The anatomy of a DQG certificate for H₂I⁺, (8e, 6o)

The model geometry is C2v, with these bond lengths in Å: each I–H 1.63. Angle: H1–I–H2 91°. H is the Coulomb Hamiltonian of 8 electrons in the 6 natural orbitals of a ¹A₁ CASSCF/def2-SVP (core potential on I) solution, with 9 inner orbitals (4 a₁, 1 a₂, 2 b₁, 2 b₂) kept full. This finite model is defined by its integrals in double precision, and its lower bounds say nothing about the continuum.

Orbitals (C2v labels; main atomic weights):
1 (b₁): I 5pπ
2 (a₁): I 5s
3 (a₁): σ(I–H); I 5p 65%, H 1s 32%
4 (b₂): σ(I–H); I 5p 53%, H 1s 44%
5 (b₂): σ*(I–H); H 1s 51%, I 5p 45%
6 (a₁): σ*(I–H); H 1s 54%, I 5p 31%

The determinant Φ with occupations |222200⟩ lies at −297.4650 hartree. E is H's lowest singlet eigenvalue, in millihartree (mEh) from there, and −E will be called the correlation energy. Which spin and symmetry blocks of the D, Q and G conditions carry the lower bound, and which squares hold its slack?

Energy bounds are rounded outwards (lower ones down, upper ones up). The gaps and percentages that follow come from the printed numbers, except the channels' shares in Φ and Ψ, which are rounded to add up to 100%.

⟨H⟩ is linear in the one- and two-electron density matrices (the moments), so its minimum under conditions that every state obeys is a lower bound, here certified in interval arithmetic. The minimizing moments are called the optimum. With annihilators a, occupations n = a†a and their total N, ⟨B†B⟩ ≥ 0 for any linear combination B of monomials aa (D), a†a† (Q) or a†a (G). For aaa (T1) or a†aa (T2), the three-electron terms cancel in ⟨B†B + BB†⟩ ≥ 0. T2′ is ⟨B†B + CC†⟩ ≥ 0, where C is of type a†aa and B adds single annihilators to it. The moments are spin-invariant, and obey the sum rules ⟨X(N − 8)⟩ = ⟨XS_z⟩ = 0 for X = 1 or a†a. So the 8 electrons form 10 singlet and 18 triplet pairs, and the 4 holes 3 and 3. The singlet operators are P(p,q) = (a_p↑a_q↓ + a_q↑a_p↓)/√2, P(p,p) = a_p↑a_p↓ and C(p,q) = (a†_p↑a_q↑ + a†_p↓a_q↓)/√2, and the triplets are represented by R(p,q) = a_p↑a_q↑ and M(p,q) = a†_p↑a_q↓. Each condition thus splits into a singlet and a triplet channel, which are matrices with a row for each operator.

Full CI (37 ¹A₁ functions) gives a state Ψ with the leading weights |222200⟩ 0.963, |221111⟩ 0.016, |222020⟩ 0.0080, |220220⟩ 0.0043, |220202⟩ 0.0038, |222002⟩ 0.0035 and occupations 1.999, 1.998, 1.967, 1.961, 0.043, 0.033. Ψ proves E ≤ −40.7904 and is numerically exact, so a lower bound's gap to that is its own slack. DQG gives E ≥ −41.831 in 0.05 s, a gap of 1.0406 mEh, or 2.6% of the correlation energy.

The multipliers found write H − L = Σ w B†B, with L the bound and w ≥ 0 in mEh, up to the sum rules and the spin average. So in Φ the squares add up to −L = 41.831 mEh. These are the largest, with the leading terms of each normalized B (all such details are uncertified).
block | terms of B that annihilate Φ | its other terms | w | ⟨B†B⟩ in Φ | product
G triplet A₁ | 0.59 M(3,6) + 0.58 M(4,5) + 0.32 M(2,6) + … | −0.10 M(5,4) − 0.08 M(6,3) − 0.02 M(6,2) | 489 | 0.017 | 8.31
D singlet A₁ | 0.75 P(6,6) + 0.58 P(5,5) − 0.21 P(3,6) + … | 0.10 P(4,4) + 0.09 P(3,3) + 0.03 P(2,2) + 0.02 P(1,1) | 279 | 0.019 | 5.30
G triplet B₂ | 0.67 M(3,5) + 0.65 M(4,6) + 0.25 M(5,6) + … | −0.08 M(5,3) − 0.08 M(6,4) + … | 413 | 0.012 | 4.96
G singlet A₁ | 0.66 C(3,6) + 0.66 C(4,5) + 0.22 C(2,6) + … | 0.11 C(5,4) + 0.09 C(6,3) + 0.08 C(1,1) − 0.05 C(4,4) − 0.04 C(3,3) + … | 224 | 0.019 | 4.26
That is 55% of the sum.

In Ψ they add up to the gap, and the bound would be exact if every B annihilated Ψ. These are the largest there.
block | terms of B that annihilate Φ | its other terms | w | ⟨B†B⟩ in Ψ | product
G singlet B₂ | 0.90 C(2,4) + 0.29 C(6,5) + 0.19 C(3,4) + … | −0.02 C(5,3) − 0.02 C(6,4) | 574 | 0.00038 | 0.218
Q triplet B₂ | 0.69 R†(2,4) − 0.56 R†(3,5) − 0.45 R†(4,6) + … | none above 0.01 | 688 | 0.000099 | 0.0681
G triplet B₂ | 0.67 M(3,5) + 0.65 M(4,6) + 0.25 M(5,6) + … | −0.08 M(5,3) − 0.08 M(6,4) + … | 413 | 0.00015 | 0.0620
G triplet B₂ | 0.61 M(2,4) − 0.50 M(3,4) − 0.45 M(4,3) + … | −0.01 M(5,3) + 0.01 M(5,2) + … | 193 | 0.00032 | 0.0618
That is 39% of the sum.

Each channel's share of those two sums, over all its squares before rounding, and the bound without it:
channel | rows | in Φ | in Ψ | E ≥ without it | factor on the gap
D singlet | 21 | 20% | 10% | −42.510 | ×1.65
D triplet | 15 | < 1% | < 1% | −41.831 | ×1.00
Q singlet | 21 | 29% | 14% | −47.82 | ×6.76
Q triplet | 15 | < 1% | 21% | −42.177 | ×1.33
G singlet | 36 | 17% | 28% | −44.81 | ×3.86
G triplet | 36 | 34% | 27% | −44.95 | ×4.00

Without the Q singlet, the optimum violates Q, for example on orbitals 1 [I 5pπ], 3 [σ(I–H)] and 6 [σ*(I–H)]. Take B₁ = a†₆↑a†₆↓, B₂ = a†₃↑a†₃↓ and B₃ = a†₁↑a†₁↓.
rounded mean of | Ψ | optimum
B₁†B₁ = (1−n₆↑)(1−n₆↓) = 1 − n₆↑ − n₆↓ + n₆↑n₆↓ | 0.976 | 0.974
B₂†B₂ = (1−n₃↑)(1−n₃↓) = 1 − n₃↑ − n₃↓ + n₃↑n₃↓ | 0.008 | 0.004
B₃†B₃ = (1−n₁↑)(1−n₁↓) = 1 − n₁↑ − n₁↓ + n₁↑n₁↓ | 0.000 | 0.000
B₁†B₂ = a₆↓a₆↑a†₃↑a†₃↓ = a†₃↑a†₃↓a₆↓a₆↑ | −0.062 | −0.075
B₁†B₃ = a₆↓a₆↑a†₁↑a†₁↓ = a†₁↑a†₁↓a₆↓a₆↑ | −0.020 | −0.051
B₂†B₃ = a₃↓a₃↑a†₁↑a†₁↓ = a†₁↑a†₁↓a₃↓a₃↑ | 0.002 | −0.005
For B = B₁ + 5B₂ + 5B₃, the last column gives ⟨B†B⟩ = 0.974 + 25×0.004 + 25×0.000 − 10×0.075 − 10×0.051 − 50×0.005 = −0.436, against 0.456 in Ψ.

Without the G triplet, the optimum violates G, for example on orbitals 5, 6 [σ*(I–H)]. Take B₁ = a†₆↑a₅↓ and B₂ = a†₅↑a₆↓.
rounded mean of | Ψ | optimum
B₁†B₁ = n₅↓(1−n₆↑) = n₅↓ − n₅↓n₆↑ | 0.0133 | 0.0059
B₂†B₂ = (1−n₅↑)n₆↓ = n₆↓ − n₅↑n₆↓ | 0.0081 | 0.0026
B₁†B₂ = a†₅↓a₆↑a†₅↑a₆↓ = −a†₅↑a†₅↓a₆↓a₆↑ | −0.0094 | −0.0077
In the last column the cross term's size exceeds the Cauchy–Schwarz limit √(0.0059×0.0026) = 0.0039. For B = B₁ + B₂, ⟨B†B⟩ = 0.0059 + 0.0026 − 2×0.0077 = −0.0069, against 0.0026 in Ψ.

Without the G singlet, the optimum violates G, for example on orbitals 3, 4 [σ(I–H)] and 5, 6 [σ*(I–H)]. Take B₁ = a†₅↓a₄↓, B₂ = a†₄↑a₅↑ and B₃ = a†₃↑a₆↑.
rounded mean of | Ψ | optimum
B₁†B₁ = n₄↓(1−n₅↓) = n₄↓ − n₄↓n₅↓ | 0.971 | 0.977
B₂†B₂ = (1−n₄↑)n₅↑ = n₅↑ − n₄↑n₅↑ | 0.012 | 0.018
B₃†B₃ = (1−n₃↑)n₆↑ = n₆↑ − n₃↑n₆↑ | 0.008 | 0.015
B₁†B₂ = a†₄↓a₅↓a†₄↑a₅↑ = a†₄↑a†₄↓a₅↓a₅↑ | −0.089 | −0.132
B₁†B₃ = a†₄↓a₅↓a†₃↑a₆↑ = −a†₃↑a†₄↓a₆↑a₅↓ | −0.061 | −0.123
B₂†B₃ = a†₅↑a₄↑a†₃↑a₆↑ = −a†₃↑a†₅↑a₆↑a₄↑ | 0.009 | 0.001
For B = B₁ + 3B₂ + 3B₃, the last column gives ⟨B†B⟩ = 0.977 + 9×0.018 + 9×0.015 − 6×0.132 − 6×0.123 + 18×0.001 = −0.238, against 0.413 in Ψ.

Without the D singlet, the optimum violates D, for example on orbitals 3, 4 [σ(I–H)] and 6 [σ*(I–H)]. Take B₁ = a₃↓a₃↑, B₂ = a₄↓a₄↑ and B₃ = a₆↓a₆↑.
rounded mean of | Ψ | optimum
B₁†B₁ = n₃↑n₃↓ | 0.9753 | 0.9774
B₂†B₂ = n₄↑n₄↓ | 0.9726 | 0.9755
B₃†B₃ = n₆↑n₆↓ | 0.0085 | 0.0087
B₁†B₂ = a†₃↑a†₃↓a₄↓a₄↑ | 0.0095 | 0.0099
B₁†B₃ = a†₃↑a†₃↓a₆↓a₆↑ | −0.0624 | −0.0742
B₂†B₃ = a†₄↑a†₄↓a₆↓a₆↑ | −0.0591 | −0.0624
For B = B₁ + B₂ + 13B₃, the last column gives ⟨B†B⟩ = 0.9774 + 0.9755 + 169×0.0087 + 2×0.0099 − 26×0.0742 − 26×0.0624 = −0.1086, against 0.2444 in Ψ.

Without the Q triplet, the optimum violates Q, for example on orbitals 3, 4 [σ(I–H)] and 5, 6 [σ*(I–H)]. Take B₁ = a†₄↑a†₆↑ and B₂ = a†₃↑a†₅↑.
rounded mean of | Ψ | optimum
B₁†B₁ = (1−n₄↑)(1−n₆↑) = 1 − n₄↑ − n₆↑ + n₄↑n₆↑ | 0.01173 | 0.01122
B₂†B₂ = (1−n₃↑)(1−n₅↑) = 1 − n₃↑ − n₅↑ + n₃↑n₅↑ | 0.00772 | 0.00691
B₁†B₂ = a₆↑a₄↑a†₃↑a†₅↑ = a†₃↑a†₅↑a₆↑a₄↑ | −0.00929 | −0.00946
In the last column the cross term's size exceeds the Cauchy–Schwarz limit √(0.01122×0.00691) = 0.00881. For B = B₁ + B₂, ⟨B†B⟩ = 0.01122 + 0.00691 − 2×0.00946 = −0.00079, against 0.00087 in Ψ.

Dropping a single symmetry block of G gives these lower bounds, and factors on the gap.
symmetry | rows | singlet | triplet
A₁ | 14 | −44.65 (×3.71) | −43.71 (×2.81)
A₂ | 4 | −41.831 (×1.00) | −41.831 (×1.00)
B₁ | 6 | −41.839 (×1.01) | −41.831 (×1.00)
B₂ | 12 | −42.601 (×1.74) | −43.19 (×2.31)

Adding three-index channels to DQG, one at a time:
added | rows | E ≥ | gap closed | seconds
T1 doublet | 70 | −41.257 | 55% | 0.1
T1 quartet | 20 | −41.831 | 0% | 0.07
T2′ doublet | 222 | −40.7950 | 99.6% | 0.3
T2′ quartet | 90 | −40.9319 | 86% | 0.1
all four | 402 | −40.7944 | 99.6% | 0.4